The anatomy of a DQG certificate for H₃SiNH⁻ with Si–H3 at 1.8 Å, (8e, 8o)

The model geometry is Cs, with these bond lengths in Å: Si–N 1.67; N–H1 1.02; Si–H2, Si–H4 1.55; Si–H3 1.52. Angles: H3–Si–N 110°, H2–Si–N 122°, H1–N–Si 114°. Dihedrals: H2–Si–N–H1 −62°, H3–Si–N–H1 180°. From there Si–H3 is set to 1.8 Å, the pieces moving rigidly. H is the Coulomb Hamiltonian of 8 electrons in the 8 natural orbitals of a ¹A′ CASSCF/def2-SVP solution, with 9 inner orbitals (7 a′, 2 a″) kept full. This finite model is defined by its integrals in double precision, and its lower bounds say nothing about the continuum.

Orbitals (Cs labels; main atomic weights):
1 (a′): σ(Si–N, Si–H); Si 3s 43%, H2/H4 1s 32%
2 (a′): σ(Si–N); N 2p 50%, Si 3p 27%
3 (a″): σ(Si–H2, Si–H4); H2/H4 1s 69%, Si 3p 26%
4 (a′): σ(Si–H3); H3 1s 61%, Si 3p 29%
5 (a′): σ*(Si–H); Si 3s 38%, H3 1s 26%, H2/H4 1s 17%
6 (a′): σ*(Si–N, Si–H); Si 3p 46%, H2/H4 1s 13%, N 2p 13%
7 (a″): σ*(Si–H2, Si–H4); Si 3p 45%, H2/H4 1s 29%, non-valence 20%
8 (a′): σ*(Si–N); Si 3p 44%, H2/H4 1s 12%, non-valence 26%

The determinant Φ with occupations |22220000⟩ lies at −345.5127 hartree. E is H's lowest singlet eigenvalue, in millihartree (mEh) from there, and −E will be called the correlation energy. Which spin and symmetry blocks of the D, Q and G conditions carry the lower bound, and which squares hold its slack?

Energy bounds are rounded outwards (lower ones down, upper ones up). The gaps and percentages that follow come from the printed numbers, except the channels' shares in Φ and Ψ, which are rounded to add up to 100%.

⟨H⟩ is linear in the one- and two-electron density matrices (the moments), so its minimum under conditions that every state obeys is a lower bound, here certified in interval arithmetic. The minimizing moments are called the optimum. With annihilators a, occupations n = a†a and their total N, ⟨B†B⟩ ≥ 0 for any linear combination B of monomials aa (D), a†a† (Q) or a†a (G). For aaa (T1) or a†aa (T2), the three-electron terms cancel in ⟨B†B + BB†⟩ ≥ 0. T2′ is ⟨B†B + CC†⟩ ≥ 0, where C is of type a†aa and B adds single annihilators to it. The moments are spin-invariant, and obey the sum rules ⟨X(N − 8)⟩ = ⟨XS_z⟩ = 0 for X = 1 or a†a. So the 8 electrons form 10 singlet and 18 triplet pairs, as do the 8 holes. The singlet operators are P(p,q) = (a_p↑a_q↓ + a_q↑a_p↓)/√2, P(p,p) = a_p↑a_p↓ and C(p,q) = (a†_p↑a_q↑ + a†_p↓a_q↓)/√2, and the triplets are represented by R(p,q) = a_p↑a_q↑ and M(p,q) = a†_p↑a_q↓. Each condition thus splits into a singlet and a triplet channel, which are matrices with a row for each operator.

Full CI (924 ¹A′ functions) gives a state Ψ with the leading weights |22220000⟩ 0.955, |22202000⟩ 0.0093, |22201100⟩ 0.0050, |12121010⟩ 0.0023, |22020020⟩ 0.0023, |11220101⟩ 0.0020 and occupations 1.986, 1.979, 1.978, 1.966, 0.039, 0.025, 0.015, 0.013. Ψ proves E ≤ −60.5117 and is numerically exact, so a lower bound's gap to that is its own slack. DQG gives E ≥ −65.65 in 0.2 s, a gap of 5.1383 mEh, or 8.5% of the correlation energy.

The multipliers found write H − L = Σ w B†B, with L the bound and w ≥ 0 in mEh, up to the sum rules and the spin average. So in Φ the squares add up to −L = 65.65 mEh. These are the largest, with the leading terms of each normalized B (all such details are uncertified).
block | terms of B that annihilate Φ | its other terms | w | ⟨B†B⟩ in Φ | product
G singlet A′ | 0.52 C(2,8) − 0.49 C(3,7) + 0.34 C(1,5) + … | 0.07 C(1,1) − 0.06 C(3,3) + 0.06 C(5,1) − 0.06 C(7,3) + 0.06 C(8,2) + … | 563 | 0.018 | 10.1
G triplet A′ | 0.63 M(3,7) + 0.41 M(1,6) − 0.39 M(1,5) + … | −0.06 M(7,3) + 0.04 M(8,2) + 0.04 M(6,4) − 0.03 M(6,1) + 0.02 M(5,1) + … | 503 | 0.0095 | 4.78
D singlet A′ | 0.64 P(8,8) − 0.55 P(6,8) + 0.41 P(6,6) + … | 0.08 P(2,2) + 0.05 P(1,1) + 0.03 P(1,2) + 0.02 P(3,3) + 0.01 P(4,4) + … | 426 | 0.011 | 4.69
G singlet A′ | 0.40 C(2,6) − 0.39 C(6,8) + 0.34 C(1,2) + … | 0.28 C(2,2) − 0.19 C(3,3) − 0.08 C(4,4) + … | 1094 | 0.0039 | 4.27
That is 36% of the sum.

In Ψ they add up to the gap, and the bound would be exact if every B annihilated Ψ. These are the largest there.
block | terms of B that annihilate Φ | its other terms | w | ⟨B†B⟩ in Ψ | product
Q singlet A′ | 0.70 P†(1,1) + 0.48 P†(3,3) − 0.36 P†(1,2) + … | 0.06 P†(6,6) + 0.06 P†(7,7) + 0.05 P†(8,8) + 0.04 P†(5,5) − 0.03 P†(5,8) + … | 268 | 0.0014 | 0.375
G singlet A″ | 0.45 C(7,8) − 0.42 C(6,7) − 0.32 C(4,7) + … | 0.01 C(6,3) + … | 58.1 | 0.0058 | 0.337
G triplet A′ | 0.63 M(3,7) + 0.41 M(1,6) − 0.39 M(1,5) + … | −0.06 M(7,3) + 0.04 M(8,2) + 0.04 M(6,4) − 0.03 M(6,1) + 0.02 M(5,1) + … | 503 | 0.00063 | 0.317
D singlet A′ | 0.68 P(7,7) + 0.50 P(6,8) + 0.33 P(5,5) + … | 0.07 P(3,3) + 0.05 P(1,1) + 0.05 P(4,4) − 0.04 P(1,2) + 0.01 P(2,4) + … | 321 | 0.00084 | 0.270
That is 25% of the sum.

Each channel's share of those two sums, over all its squares before rounding, and the bound without it:
channel | rows | in Φ | in Ψ | E ≥ without it | factor on the gap
D singlet | 36 | 22% | 15% | −67.63 | ×1.39
D triplet | 28 | < 1% | 3% | −65.71 | ×1.01
Q singlet | 36 | 13% | 15% | −66.90 | ×1.24
Q triplet | 28 | < 1% | 1% | −65.69 | ×1.01
G singlet | 64 | 39% | 35% | −104.5 | ×8.56
G triplet | 64 | 26% | 31% | −70.18 | ×1.88

Without the G singlet, the optimum violates G, for example on orbitals 1 [σ(Si–N, Si–H)], 2 [σ(Si–N)], 5 [σ*(Si–H)] and 8 [σ*(Si–N)]. Take B₁ = a†₂↑a₁↑ and B₂ = a†₅↓a₈↓.
rounded mean of | Ψ | optimum
B₁†B₁ = n₁↑(1−n₂↑) = n₁↑ − n₁↑n₂↑ | 0.01064 | 0.00105
B₂†B₂ = (1−n₅↓)n₈↓ = n₈↓ − n₅↓n₈↓ | 0.00647 | 0.00019
B₁†B₂ = a†₁↑a₂↑a†₅↓a₈↓ = a†₁↑a†₅↓a₈↓a₂↑ | −0.00179 | −0.00078
In the last column the cross term's size exceeds the Cauchy–Schwarz limit √(0.00105×0.00019) = 0.00045. For B = B₁ + B₂, ⟨B†B⟩ = 0.00105 + 0.00019 − 2×0.00078 = −0.00032, against 0.01353 in Ψ.

Without the G triplet, the optimum violates G, for example on orbital 1 [σ(Si–N, Si–H)]. For B = a†₁↑a₁↓, B†B = (1−n₁↑)n₁↓ = n₁↓ − n₁↑n₁↓ has the mean 0.0047 in Ψ, but −0.0019 in that optimum.

Without the D singlet, the optimum violates D, for example on orbitals 1 [σ(Si–N, Si–H)], 6 [σ*(Si–N, Si–H)] and 7 [σ*(Si–H2, Si–H4)]. Take B₁ = a₁↓a₁↑, B₂ = a₆↓a₆↑ and B₃ = a₇↓a₇↑.
rounded mean of | Ψ | optimum
B₁†B₁ = n₁↑n₁↓ | 0.9883 | 0.9893
B₂†B₂ = n₆↑n₆↓ | 0.0045 | 0.0053
B₃†B₃ = n₇↑n₇↓ | 0.0033 | 0.0043
B₁†B₂ = a†₁↑a†₁↓a₆↓a₆↑ | −0.0280 | −0.0631
B₁†B₃ = a†₁↑a†₁↓a₇↓a₇↑ | −0.0200 | −0.0484
B₂†B₃ = a†₆↑a†₆↓a₇↓a₇↑ | 0.0019 | −0.0010
For B = B₁ + 7B₂ + 6B₃, the last column gives ⟨B†B⟩ = 0.9893 + 49×0.0053 + 36×0.0043 − 14×0.0631 − 12×0.0484 − 84×0.0010 = −0.1444, against 0.8552 in Ψ.

Without the Q singlet, the optimum violates Q, for example on orbitals 3 [σ(Si–H2, Si–H4)], 4 [σ(Si–H3)] and 5 [σ*(Si–H)]. Take B₁ = a†₅↑a†₅↓, B₂ = a†₄↑a†₄↓ and B₃ = a†₃↑a†₃↓.
rounded mean of | Ψ | optimum
B₁†B₁ = (1−n₅↑)(1−n₅↓) = 1 − n₅↑ − n₅↓ + n₅↑n₅↓ | 0.9728 | 0.9721
B₂†B₂ = (1−n₄↑)(1−n₄↓) = 1 − n₄↑ − n₄↓ + n₄↑n₄↓ | 0.0161 | 0.0169
B₃†B₃ = (1−n₃↑)(1−n₃↓) = 1 − n₃↑ − n₃↓ + n₃↑n₃↓ | 0.0067 | 0.0062
B₁†B₂ = a₅↓a₅↑a†₄↑a†₄↓ = a†₄↑a†₄↓a₅↓a₅↑ | −0.0965 | −0.0961
B₁†B₃ = a₅↓a₅↑a†₃↑a†₃↓ = a†₃↑a†₃↓a₅↓a₅↑ | −0.0312 | −0.0286
B₂†B₃ = a₄↓a₄↑a†₃↑a†₃↓ = a†₃↑a†₃↓a₄↓a₄↑ | 0.0013 | −0.0067
For B = B₁ + 6B₂ + 7B₃, the last column gives ⟨B†B⟩ = 0.9721 + 36×0.0169 + 49×0.0062 − 12×0.0961 − 14×0.0286 − 84×0.0067 = −0.2321, against 0.3951 in Ψ.

Dropping a single symmetry block of G gives these lower bounds, and factors on the gap.
symmetry | rows | singlet | triplet
A′ | 40 | −104.3 (×8.52) | −69.71 (×1.79)
A″ | 24 | −67.29 (×1.32) | −66.55 (×1.18)

Adding three-index channels to DQG, one at a time:
added | rows | E ≥ | gap closed | seconds
T1 doublet | 168 | −61.426 | 82% | 0.5
T1 quartet | 56 | −64.66 | 19% | 0.3
T2′ doublet | 520 | −60.5433 | 99.4% | 3.0
T2′ quartet | 224 | −61.481 | 81% | 0.5
all four | 968 | −60.5433 | 99.4% | 4.1